Quantum Max Cut on a ring of 10 with third-neighbour bonds

On 10 qubits, hᵢⱼ = (1 − SWAPᵢⱼ)/2 projects on a singlet. Bound the top eigenvalue λ of Σ hᵢⱼ over the 20 edges 1–2, 1–4, 1–8, 1–10, 2–3, 2–5, 2–9, 3–4, 3–6, 3–10, 4–5, 4–7, 5–6, 5–8, 6–7, 6–9, 7–8, 7–10, 8–9, 9–10.

Bounds are rounded outwards (lower ones down, upper ones up). Percentages come from the printed bounds, and the share of λ that the cut achieves is rounded down.

Any state's score bounds λ from below. A maximum cut, {1,3,5,7,9} | {2,4,6,8,10}, takes every edge, and scores 20/2 as a product state. Singlets on the matching 1–10, 2–9, 3–6, 4–7, 5–8 leave 1/4 on the other edges, and score 5 + 15/4 = 8.75.

From above, a star of d edges has Σh ≤ (d+1)/2, so the positive parts of 2⟨h⟩ − 1 form a fractional matching. Its dual, yᵢ + yⱼ ≥ 1 with y = 1 on {1,3,5,7,9} (0 elsewhere), gives λ ≤ (20 + 5)/2 = 12.5.

Squares of Hermitian operators are nonnegative, and expand by h² = h and {hᵢⱼ, hᵢₖ} = (hᵢⱼ + hᵢₖ − hⱼₖ)/2. Images are under the 240 symmetries generated by (4 10)(5 9), (1 2)(3 4 5 8 9 10)(6 7) and (1 4 5 8 7 6 9 10 3 2).
  (5 − 2(h₁,₂ + h₁,₄ + h₁,₈ + h₁,₁₀))² = 25 − 10(h₁,₂ + h₁,₄ + h₁,₈ + h₁,₁₀) − 2(h₂,₄ + h₂,₈ + h₂,₁₀ + h₄,₈ + h₄,₁₀ + h₈,₁₀), weight 1, 10 images
The weighted sum is ≥ 0, with constant 10×25 = 250. Dropping non-edges, each coefficient of −h should reach 20:
  20 edges like 1–2: 2×10 = 20
So λ ≤ 250/20 = 12.5.

Diagonalization certifies 12.30006 ≤ λ ≤ 12.30007. Measured from the lower end, the stars are 1.6% off and these squares 1.6%. At level k of a hierarchy, a semidefinite program finds the best sum of squares of degree-k polynomials in Paulis or swaps:
  Pauli level 1 (3 moments): λ ≤ 20.0001, 63% off
  swap level 1 (15 moments): λ ≤ 12.3447, 0.36% off
  Pauli level 2 (15 moments): λ ≤ 12.3177, 0.14% off
  swap level 1 plus products of two edges (47 moments, 0.2 s): λ ≤ 12.30007, <0.001% off

Uncertified ⟨h⟩ at swap level 1 (in brackets, the top eigenstate), for one edge of each symmetry class: 0.62 (0.61) on 1–2.

Total spin 5 scores 0. For each lower total spin S, the top eigenvalue, and its bound from swap level 1 with ⟨hS²⟩ = S(S+1)⟨h⟩ imposed:
  S = 4, irrep [9,1], dimension 10 − 1 = 9: 4; bound 4.001
  S = 3, irrep [8,2], dimension 45 − 10 = 35: x/2 ≈ 7.303, where x² − 22x + 108 = 0; bound 7.367
  S = 2, irrep [7,3], dimension 120 − 45 = 75: 9.791; bound 9.876
  S = 1, irrep [6,4], dimension 210 − 120 = 90: 11.464; bound 11.522
  S = 0, irrep [5,5], dimension 252 − 210 = 42: x/2 ≈ 12.300, where x³ − 46x² + 624x − 2400 = 0; bound 12.345
Only S = 0 has a bound reaching λ.

By the printed squares alone, the cut achieves 10/12.5 ≥ 80.0% of λ.